Choosing moments to bound the energy of a C₁₃H₁₃ radical with one hexagon in the Hubbard model

The molecule is C₁₃H₁₃, with the SMILES [CH2]C(=C)c1ccc(C(=C)C=C)cc1. Its 13 carbons, numbered in that order, have one π orbital each, and the 13 bonds are 1–2–3, 4–5–6–7–8–9, 10–11, 12–13, 2–4, 4–13, 7–12 and 8–10. The Hamiltonian is H = −t Σ hᵢⱼ + U Σ nᵢ↑nᵢ↓, where hᵢⱼ = Σσ (c†ᵢσ cⱼσ + h.c.) hops along a bond. Here t = 1 and U = 1, so energies are in units of t.

E₀ is the lowest energy of this finite lattice model with 13 π electrons. Which of 10 families of constraints raise a lower bound on it most?

Bounds are rounded outwards (lower ones down, upper ones up), and in the table of candidates, shares between 1.5% and 2% are rounded down. Unless stated otherwise, gaps and percentages come from the printed numbers.

The Hückel levels are ±2.288, ±1.932, ±1.414, ±1, ±0.874, ±0.518 and 0, so 13 free electrons leave an open shell, with one in the orbital at 0, at a total of −16.05. With the interaction, the best determinant found gives E₀ ≤ −12.9436, and a matrix-product state of bond dimension 200 gives E₀ ≤ −13.1800. Their difference, 0.2364, serves as the correlation energy.

A ground state chosen with total Sᶻ = ½ makes the matrix ⟨A†B⟩ positive semidefinite for A, B in any list of operators, and has ⟨A†(Σnᵢ − 13)⟩ = ⟨A†(Sᶻ − ½)⟩ = 0, so the least ⟨H⟩ under these conditions is a lower bound. The first list has 1, cᵢσ, nᵢ, nᵢ↑nᵢ↓, cᵢ↑cᵢ↓, the spins Sᵢ and their adjoints. Averaging over particle–hole conjugation and the four permutations of the atoms that preserve H leaves 409 unknown moments, and the bound is −16.0520, which up to rounding is no better than dropping the interaction. No state has the optimal moments found. They make atom 2 empty, single and double with probabilities p₀ = 0.000, p₁ = 1.000 and p₂ = 0.000, for which Cauchy–Schwarz limits √(⟨h₁₂⟩² + ⟨h₂₃⟩² + ⟨h₂₄⟩²) to √(8p₁)(√p₀ + √p₂) = 0.00, yet they have √(1.319² + 1.319² + 0.709²) = 2.00.

At atom 2 the equations of motion are
  [c₂↑, H] = −c₁↑ − c₃↑ − c₄↑ + n₂↓c₂↑,
  [n₂↓c₂↑, H] = n₂↓c₂↑ − (n₂↓c₁↑ − S⁻₂c₁↓ + c†₁↓c₂↑c₂↓) − (n₂↓c₃↑ − S⁻₂c₃↓ + c†₃↓c₂↑c₂↓) − (n₂↓c₄↑ − S⁻₂c₄↓ + c†₄↓c₂↑c₂↓).
They suggest some of these 10 candidates, each taken together with adjoints, spin-rotated images and i ↔ j:
- Hubbard operators: nᵢ↓cᵢ↑ on the 13 atoms
- bond hops: c†ᵢσ cⱼσ′ on the 13 bonds
- bond pairs: cᵢσ cⱼσ′ on the 13 bonds
- spin-dressed electrons: Sᶻᵢcⱼ↑ + S⁻ᵢcⱼ↓ on the 13 bonds
- charge-dressed electrons: nᵢcⱼ↑ on the 13 bonds
- electron triples: cᵢ↑cᵢ↓cⱼ↑ on the 13 bonds
- distant spin dressings: Sᶻᵢcₖ↑ + S⁻ᵢcₖ↓ on the 17 pairs i, k two bonds apart
- distant hops: c†ᵢσ cₖσ′ on the 17 pairs i, k two bonds apart
- three-site density matrices: ρ ⪰ 0 on the 17 connected triples
- stationarity conditions: ⟨[H, A†B]⟩ = 0, true of any eigenstate, for A and B of the form cᵢ↑ or nᵢ↓cᵢ↑

Each round tries every candidate left. The table gives the share of the remaining gap that it closes, and the best is kept. A row ends when its family is kept, and too large means over 3500 moments. Nothing tried in round 5 reaches 2%, so we stop there. Figures for sets whose bounds aren't printed use unrounded values.

candidate | round 1 | round 2 | round 3 | round 4 | round 5
Hubbard operators | 95%
bond hops | 81% | 1.5% | 8% | 4% | too large
bond pairs | 44% | 0% | 0% | 0% | 0%
spin-dressed electrons | 0% | 64%
charge-dressed electrons | 61% | 33% | 19% | 14%
electron triples | 0% | 0% | 0% | 0% | 0%
distant spin dressings | 0% | 43% | 47%
distant hops | 6% | 0% | 3% | 0.1% | too large
three-site density matrices | 71% | 28% | 21% | 13% | too large
stationarity conditions | 0% | 0.3% | 1.8% | 1% | 1%

round | added | moments | largest block | seconds for the kept set | E₀ ≥ | gap/correlation energy
1 | Hubbard operators | 553 | 20 | 0.2 | −13.3375 | 67%
2 | spin-dressed electrons | 1049 | 38 | 1.2 | −13.2374 | 24%
3 | distant spin dressings | 2077 | 59 | 7.3 | −13.2104 | 13%
4 | charge-dressed electrons | 3125 | 77 | 23 | −13.2062 | 11%

The spin-dressed electrons work together with the Hubbard operators: they raise the bound by under 0.001 in round 1, but by 0.1001 in round 2. Once the Hubbard operators are in, the gain from bond hops falls from 2.317 to 0.002. Leaving one family out of the final set multiplies its gap by 17 (Hubbard operators), 2.1 (spin-dressed electrons), 1.79 (distant spin dressings) and 1.16 (charge-dressed electrons).

Here are some uncertified moments of the optima found, beside the symmetry-averaged trial state's. Spin correlations are left out where the energy needn't fix them yet.

moment | round 1 | round 2 | round 4 | trial state
⟨n₁↑n₁↓⟩ | 0.112 | 0.137 | 0.142 | 0.144
⟨n₂↑n₂↓⟩ | 0.222 | 0.217 | 0.218 | 0.219
⟨n₄↑n₄↓⟩ | 0.196 | 0.212 | 0.217 | 0.222
⟨n₅↑n₅↓⟩ | 0.195 | 0.207 | 0.210 | 0.216
⟨n₆↑n₆↓⟩ | 0.193 | 0.206 | 0.210 | 0.216
⟨h₁₂⟩ | 1.290 | 1.285 | 1.287 | 1.291
⟨h₂₄⟩ | 0.728 | 0.728 | 0.717 | 0.706
⟨h₄₅⟩ | 1.195 | 1.206 | 1.213 | 1.219
⟨h₅₆⟩ | 1.355 | 1.358 | 1.355 | 1.356
⟨h₆₇⟩ | 1.182 | 1.196 | 1.204 | 1.210
⟨S₁·S₂⟩ | – | −0.217 | −0.214 | −0.214
⟨S₂·S₄⟩ | – | −0.075 | −0.060 | −0.054
⟨S₄·S₅⟩ | – | −0.180 | −0.174 | −0.170
⟨S₅·S₆⟩ | – | −0.225 | −0.218 | −0.213

The mean occupations per one-electron orbital, each rounded on its own, are:

level | round 1 | round 2 | round 4 | trial state
−2.288 | 1.995 | 1.993 | 1.991 | 1.991
−1.932 | 1.992 | 1.990 | 1.989 | 1.988
−1.414 | 1.985 | 1.983 | 1.984 | 1.982
−1.000 | 1.967 | 1.976 | 1.980 | 1.984
−0.874 | 1.956 | 1.968 | 1.972 | 1.975
−0.518 | 1.866 | 1.930 | 1.947 | 1.961
0.000 | 1.000 | 1.000 | 1.000 | 1.000
0.518 | 0.134 | 0.070 | 0.053 | 0.039
0.874 | 0.044 | 0.031 | 0.028 | 0.025
1.000 | 0.033 | 0.024 | 0.020 | 0.016
1.414 | 0.015 | 0.017 | 0.017 | 0.018
1.932 | 0.008 | 0.010 | 0.011 | 0.012
2.288 | 0.005 | 0.007 | 0.009 | 0.009

With the multipliers checked in interval arithmetic, the families kept give −13.2062 ≤ E₀ ≤ −13.1800. For other values of U, here is the bracket with the first list and Hubbard operators, and the share of it that one more family closes.

U | 2 | 4 | 8 | 16
E₀ ≤ | −10.804 | −7.413 | −4.206 | −2.186
E₀ ≥ | −11.289 | −8.456 | −5.416 | −3.030
bond hops | 3% | 5% | 4% | 3%
bond pairs | 0% | 0% | 0% | 1%
spin-dressed electrons | 62% | 56% | 56% | 59%
charge-dressed electrons | 24% | 19% | 18% | 16%
electron triples | 0% | 0% | 0% | 0%
distant spin dressings | 37% | 26% | 18% | 10%
distant hops | 0% | 0% | 0% | 0%
three-site density matrices | 24% | 23% | 28% | 36%
stationarity conditions | 0.2% | 0.4% | 1% | 1%